C–H stretches of chloroacetyl chloride with 3 quanta

In chloroacetyl chloride (SMILES O=C(Cl)CCl), with the dihedral O–C–C–Cl near 120°, take 2 C–H bonds that share their C atom, and no other motion. With Δrᵢ a bond's extension and Morse parameters a = (1.94, 1.95) Å⁻¹, let xᵢ = aᵢΔrᵢ ∈ ℝ, pᵢ = −i∂/∂xᵢ and yᵢ = 1 − exp(−xᵢ). Masses, angles and B3LYP/def2-SVP force constants, rounded, give in cm⁻¹

H = 68.2p₁² + 68.9p₂² − 3.71p₁p₂ + 36400y₁² + 35500y₂² + 170y₁y₂.

With eigenvalues E₀ ≤ E₁ ≤ … counted by multiplicity, enclose the cluster E₆ to E₉, in which the bonds share 3 quanta. All claims are about this model, not about experiment.

Bounds, including derived ones and the highest Ritz value, are rounded outwards (lower ones down, upper ones up), and the fraction paid for each cross term is rounded up. Percentages come from the printed numbers.

Uncoupled, the Morse levels are 3151.178(v + ½) − 68.2(v + ½)² for bond 1 and 3127.907(v + ½) − 68.9(v + ½)² for bond 2. In products of those states the cluster's diagonal energies are 11741.0 for |30⟩; 11989.7 for |21⟩; 11963.7 for |12⟩; 11662.8 for |03⟩. Moving one quantum gives elements such as ⟨30|H|21⟩ = −58.4, ⟨21|H|12⟩ = −67.5 and ⟨12|H|03⟩ = −58.3; for harmonic bonds 1 and 2 with a single quantum it would be −1.855·22.90 + 85/22.90 = −38.8, where 22.90 is the geometric mean of √(36400/68.2) and √(35500/68.9). The eigenvalues of this block are the usual local-mode estimate, and are not bounds.

To count levels, pay for each cross term out of its two squares (2|ab| ≤ a² + b²). That leaves 0.972 of the pᵢ² terms and 0.997 of the yᵢ² terms, so H is at least a sum of Morse oscillators with levels 3102.084(v + ½) − 66.2904(v + ½)² for bond 1 and 3079.176(v + ½) − 66.9708(v + ½)² for bond 2. It gives E₆ ≥ 11491.1, which is 159 too low. But it has just 10 states with at most 3 quanta, and the lowest of the others, |04⟩, proves E₁₀ ≥ 14034.6.

That is 1979 above the highest Ritz value in those 10 products, 12055.18, so Temple's inequality, with that Ritz vector's variance, gives E₉ ≥ 12049.98. For the other levels it would divide by spacings inside the cluster. Lehmann's method needs only the outer gap: if (H − λ)(H − 14034.6) is negative on a j-dimensional space, then E_(10−j) > λ. The table gives the distance between Lehmann's and Ritz's bounds before rounding (but with their floating-point margins), for three levels and for the widest in the cluster, which is also given relative to the cluster's spread of 403.

quanta in the basis | functions | E₀ | E₆ | E₉ | widest | widest/spread | time
≤ 3 | 10 | 0.0013 | 3.2 | 5.2 | 5.6 | 1.4% | 20 ms
≤ 5 | 21 | 1.3×10⁻⁵ | 0.57 | 0.37 | 0.95 | 0.24% | 20 ms
≤ 7 | 36 | 4.3×10⁻⁷ | 0.013 | 0.0081 | 0.017 | 0.0042% | 20 ms
≤ 9 | 55 | 1.5×10⁻⁷ | 0.00053 | 0.00031 | 0.00053 | 0.00013% | 30 ms

The best enclosures are 3105.01797 ≤ E₀ ≤ 3105.01798 and the following. The last column is the Ritz state's weight on products with all quanta in one bond, uncertified.

level | enclosure | block's eigenvalue | which is | weight
E₆ | [11649.8194, 11649.8200] | 11651.03 | too high | 0.96
E₇ | [11725.7199, 11725.7205] | 11726.95 | too high | 0.94
E₈ | [11923.0861, 11923.0867] | 11924.58 | too high | 0.07
E₉ | [12053.2929, 12053.2933] | 12054.58 | too high | 0.03

The same calculation encloses the lower clusters. The lowest 2 levels of a cluster span [76.579, 76.580] with 1 quantum, [56.439, 56.440] with 2 and [75.899, 75.902] with 3.

Gaps and ratios use the printed bounds unless stated. Intermediate decimals and uncertified values are each rounded from full precision.